A ferromagnet with one antiferromagnetic bond on a graph of seven sites and eleven bonds

For spins ½, Dᵢⱼ = 1/4 − Sᵢ·Sⱼ projects a pair on its singlet. Up to which K is the polarized state, of energy 0, a ground state?
  (a) H = D₁₂ + D₁₃ + D₁₄ + 2D₂₅ + 2D₂₆ + 2D₃₄ + D₃₆ + D₄₅ + D₅₇ + D₆₇ − K·D₅₆
  (b) H = D₁₂ + D₁₃ + D₁₄ + 3D₂₅ + 2D₃₄ + D₃₆ + D₄₅ + 2D₅₆ + 2D₅₇ + 2D₆₇ − K·D₂₆
  (c) H = 2D₁₂ + 2D₁₃ + 2D₁₄ + D₂₅ + D₂₆ + D₃₆ + D₄₅ + 2D₅₆ + D₅₇ + D₆₇ − K·D₃₄
  (d) H = D₁₃ + D₁₄ + 4D₂₅ + 4D₂₆ + 4D₃₄ + 2D₃₆ + 2D₄₅ + 2D₅₆ + D₅₇ + D₆₇ − K·D₁₂

Bounds are rounded outwards (lower ones down, upper ones up).

(a) By the octopus inequality of Caputo, Liggett and Richthammer, a star of positive couplings obeys Σᵢ JᵢDₖᵢ ≥ Σ JᵢJⱼDᵢⱼ/ΣJ, summed over the pairs of its ends, just as a star of conductances equals a mesh. Remove sites 7, 1, 3, 2 and 4 in turn:
  D₅₇ + D₆₇ ≥ (1/2)D₅₆
  D₁₂ + D₁₃ + D₁₄ ≥ (1/3)D₂₃ + (1/3)D₂₄ + (1/3)D₃₄, making (7/3)D₃₄
  (1/3)D₂₃ + (7/3)D₃₄ + D₃₆ ≥ (7/33)D₂₄ + (1/11)D₂₆ + (7/11)D₄₆, making (6/11)D₂₄ and (23/11)D₂₆
  (6/11)D₂₄ + 2D₂₅ + (23/11)D₂₆ ≥ (4/17)D₄₅ + (46/187)D₄₆ + (46/51)D₅₆, making (21/17)D₄₅, (15/17)D₄₆ and (143/102)D₅₆
  (21/17)D₄₅ + (15/17)D₄₆ ≥ (35/68)D₅₆, making (23/12)D₅₆
So H ≥ (23/12 − K)D₅₆, whatever the number of flipped spins.

One flipped spin with amplitudes cᵢ has 2⟨ψ|Dᵢⱼ|ψ⟩ = (cᵢ − cⱼ)². Take the network's voltages, in reverse order: c₅ = 12, c₆ = 0,
  c₄ = (7c₅ + 5c₆)/12 = 7
  c₂ = (22c₅ + 23c₆ + 6c₄)/51 = 6
  c₃ = (7c₄ + 3c₆ + c₂)/11 = 5
  c₁ = (c₂ + c₃ + c₄)/3 = 6
  c₇ = (c₅ + c₆)/2 = 6
Then 2⟨ψ|H|ψ⟩ = 1² + 1² + 2·6² + 2·6² + 2·2² + 5² + 5² + 6² + 6² − 12²K = 276 − 144K. The threshold is exactly K = 23/12 ≈ 1.9167.

Subtracting the mean of c leaves this unchanged, and makes the squared norm 326 − 42²/7 = 74. At K = 2, then, the ground-state energy is at least 23/12 − 2 = −1/12 ≥ −0.0834 and at most (276 − 288)/(2·74) = −3/37 ≤ −0.0810. Numerically (uncertified) it is −0.0811.

(b) Remove sites 7, 1, 3, 4 and 5 in turn:
  2D₅₇ + 2D₆₇ ≥ D₅₆, making 3D₅₆
  D₁₂ + D₁₃ + D₁₄ ≥ (1/3)D₂₃ + (1/3)D₂₄ + (1/3)D₃₄, making (7/3)D₃₄
  (1/3)D₂₃ + (7/3)D₃₄ + D₃₆ ≥ (7/33)D₂₄ + (1/11)D₂₆ + (7/11)D₄₆, making (6/11)D₂₄
  (6/11)D₂₄ + D₄₅ + (7/11)D₄₆ ≥ (1/4)D₂₅ + (7/44)D₂₆ + (7/24)D₅₆, making (13/4)D₂₅, (1/4)D₂₆ and (79/24)D₅₆
  (13/4)D₂₅ + (79/24)D₅₆ ≥ (1027/628)D₂₆, making (296/157)D₂₆
So H ≥ (296/157 − K)D₂₆.

The voltages are c₂ = 157, c₆ = 0,
  c₅ = (78c₂ + 79c₆)/157 = 78
  c₄ = (11c₅ + 6c₂ + 7c₆)/24 = 75
  c₃ = (7c₄ + 3c₆ + c₂)/11 = 62
  c₁ = (c₂ + c₃ + c₄)/3 = 98
  c₇ = (c₅ + c₆)/2 = 39
Then 2⟨ψ|H|ψ⟩ = 59² + 36² + 23² + 3·79² + 2·13² + 62² + 3² + 2·78² + 2·39² + 2·39² − 157²K = 46472 − 24649K. The threshold is exactly K = 296/157 ≈ 1.8854.

The squared norm becomes 51327 − 509²/7 = 100208/7. At K = 2, then, the ground-state energy is at least 296/157 − 2 = −18/157 ≥ −0.1147 and at most (46472 − 49298)/(2·(100208/7)) ≤ −0.0987. Numerically it is −0.099.

(c) Remove sites 7, 1, 5, 2 and 6 in turn:
  D₅₇ + D₆₇ ≥ (1/2)D₅₆, making (5/2)D₅₆
  2D₁₂ + 2D₁₃ + 2D₁₄ ≥ (2/3)D₂₃ + (2/3)D₂₄ + (2/3)D₃₄
  D₂₅ + D₄₅ + (5/2)D₅₆ ≥ (2/9)D₂₄ + (5/9)D₂₆ + (5/9)D₄₆, making (8/9)D₂₄ and (14/9)D₂₆
  (2/3)D₂₃ + (8/9)D₂₄ + (14/9)D₂₆ ≥ (4/21)D₃₄ + (1/3)D₃₆ + (4/9)D₄₆, making (6/7)D₃₄, (4/3)D₃₆ and D₄₆
  (4/3)D₃₆ + D₄₆ ≥ (4/7)D₃₄, making (10/7)D₃₄
So H ≥ (10/7 − K)D₃₄.

The voltages are c₃ = 14, c₄ = 0,
  c₆ = (4c₃ + 3c₄)/7 = 8
  c₂ = (7c₆ + 3c₃ + 4c₄)/14 = 7
  c₅ = (2c₂ + 2c₄ + 5c₆)/9 = 6
  c₁ = (c₂ + c₃ + c₄)/3 = 7
  c₇ = (c₅ + c₆)/2 = 7
Then 2⟨ψ|H|ψ⟩ = 2·7² + 2·7² + 1² + 1² + 6² + 6² + 2·2² + 1² + 1² − 14²K = 280 − 196K. The threshold is exactly K = 10/7 ≈ 1.4286.

The squared norm becomes 443 − 49²/7 = 100. At K = 2, then, the ground-state energy is at least 10/7 − 2 = −4/7 ≥ −0.5715 and at most (280 − 392)/(2·100) = −0.56. Numerically it is −0.562.

(d) Remove sites 7, 3, 4, 5 and 6 in turn:
  D₅₇ + D₆₇ ≥ (1/2)D₅₆, making (5/2)D₅₆
  D₁₃ + 4D₃₄ + 2D₃₆ ≥ (4/7)D₁₄ + (2/7)D₁₆ + (8/7)D₄₆, making (11/7)D₁₄
  (11/7)D₁₄ + 2D₄₅ + (8/7)D₄₆ ≥ (2/3)D₁₅ + (8/21)D₁₆ + (16/33)D₅₆, making (2/3)D₁₆ and (197/66)D₅₆
  (2/3)D₁₅ + 4D₂₅ + (197/66)D₅₆ ≥ (176/505)D₁₂ + (394/1515)D₁₆ + (788/505)D₂₆, making (468/505)D₁₆ and (2808/505)D₂₆
  (468/505)D₁₆ + (2808/505)D₂₆ ≥ (2808/3535)D₁₂, making (8/7)D₁₂
So H ≥ (8/7 − K)D₁₂.

The voltages are c₁ = 7, c₂ = 0,
  c₆ = (6c₂ + c₁)/7 = 1
  c₅ = (264c₂ + 197c₆ + 44c₁)/505 = 1
  c₄ = (11c₁ + 14c₅ + 8c₆)/33 = 3
  c₃ = (c₁ + 4c₄ + 2c₆)/7 = 3
  c₇ = (c₅ + c₆)/2 = 1
Then 2⟨ψ|H|ψ⟩ = 4² + 4² + 4·1² + 4·1² + 2·2² + 2·2² − 7²K = 56 − 49K. The threshold is exactly K = 8/7 ≈ 1.1429.

The squared norm becomes 70 − 16²/7 = 234/7. At K = 2, then, the ground-state energy is at least 8/7 − 2 = −6/7 ≥ −0.8572 and at most (56 − 98)/(2·(234/7)) = −49/78 ≤ −0.6282. Numerically it is −0.666.